Barta's bound for the Heisenberg model on a hexagonal trapezohedron

For 14 spins 1/2, H = Σ Sᵢ·Sⱼ over 24 bonds: the path 1–2–…–12, 1–12, 1–13, 2–14, 3–13, 4–14, 5–13, 6–14, 7–13, 8–14, 9–13, 10–14, 11–13, 12–14. Bound the lowest energy E with total Sᶻ = 0, and the step from E to the lowest energy with Sᶻ = 1.

Bounds are rounded outwards (lower ones down, upper ones up) unless marked “about”. Errors and the step's range come from the printed bounds.

Rotating the sublattice {1,3,5,7,9,11,14} by π about z (Marshall) makes every exchange element −1/2, so E ≥ min Hψ/ψ for any ψ > 0 on the 3432 configurations with 7 spins down. By Lieb–Mattis the ground state has spin (7 − 7)/2 = 0, so E is its energy. If a counts antiparallel bonds, ψ = 1 has Hψ/ψ = 6 − a. As a is at most 24 and averages 24×2×7×7/(14×13) = 168/13, −18 ≤ E ≤ −6.923.

Take ψ = tᵃ with t = 1.26. Exchanging an antiparallel bond's spins adds −½t^(the change in a) to the diagonal energy. The worst configuration at each a:
a | configurations | down spins of the worst | Hψ/ψ
24 | 2 | {2,4,6,8,10,12,13} | −6 − ½(12t⁻⁴ + 12t⁻⁷) ≥ −9.571
20 | 24 | {1,2,4,6,8,10,13} | −4 − ½(t⁴ + 2t⁻² + 2t⁻³ + 7t⁻⁴ + 8t⁻⁵) ≥ −9.039
18 | 72 | {1,3,4,6,8,10,13} | −3 − ½(2t² + 1 + 2t⁻¹ + 2t⁻² + 6t⁻³ + 5t⁻⁴) ≥ −9.003
17 | 72 | {1,2,4,5,7,9,11} | −2.5 − ½(2t³ + 4 + 6t⁻² + 2t⁻³ + 3t⁻⁵) ≥ −9.363
16 | 180 | {1,3,5,6,8,10,13} | −2 − ½(2t² + 2t + 3 + 4t⁻¹ + 2t⁻² + 3t⁻⁴) ≥ −9.160
15 | 480 | {1,2,4,5,7,9,10} | −1.5 − ½(2t² + 3t + 4 + 3t⁻¹ + 2t⁻² + t⁻³) ≥ −9.048
14 | 432 | {1,3,5,7,8,10,13} | −1 − ½(2t³ + 2t² + 2t + 5 + 2t⁻² + t⁻⁴) ≥ −9.177
13 | 720 | {1,2,3,5,6,9,10} | −0.5 − ½(t³ + 4t² + 2t + 2 + 4t⁻¹) ≥ −8.523
12 | 604 | {1,3,5,6,9,10,13} | −½(t⁴ + 4t³ + 2t² + 5) ≥ −9.349
11 | 288 | {1…5,8,9} | 0.5 − ½(2t³ + 4t² + 2t + 3t⁻¹) ≥ −7.127
10 | 456 | {1,2,3,5,7,9,13} | 1 − ½(2t⁷ + t⁴ + 2t² + 5) ≥ −9.390
9 | 24 | {1…7} | 1.5 − ½(3t³ + 2t² + 2t + 2t⁻¹) ≥ −5.142
8 | 78 | {1,2,3,7,8,9,13} | 2 − ½(4t⁵ + 4t⁴) ≥ −9.393
So E ≥ −9.571. Raising t worsens the row a = 8, and lowering it a = 24. Numerically, those values of a hold 0.019% and 18% of the true state's weight.

For comparison, H is the sum of the stars of 3 and 6 bonds around {1,3,5,7,9,11,14}, with the minima −(3 + 2)/4 and −(6 + 2)/4, so E ≥ −6×1.25 − 2 = −9.5.

The eigenvector certifies −8.72925 ≤ E ≤ −8.72924. Barta's and Rayleigh's bounds, each optimized, with parameters counted after symmetry and errors relative to that upper end:
  tᵃ (1 parameter): −9.526 (9.1%) and −8.461 (3.1%)
  a factor per bond (2 parameters): −9.525 (9.1%) and −8.600 (1.5%)
  + pairs at distance 2 (6 parameters): −9.211 (5.5%) and −8.662 (0.77%)
  + all pairs (7 parameters): −9.099 (4.2%) and −8.670 (0.68%)
Rayleigh's best t is about 1.332, and at its unrounded value Barta's bound is about −12.7.

With 6 spins down, such functions give [−8.694, −8.186]. So by them alone the singlet–triplet gap lies between −8.694 + 8.67 = −0.024 and −8.186 + 9.099 = 0.913, which doesn't even show its sign. That sector's eigenvector certifies [−8.21611, −8.21610], and the two eigenvectors narrow the difference to [0.51313, 0.51315].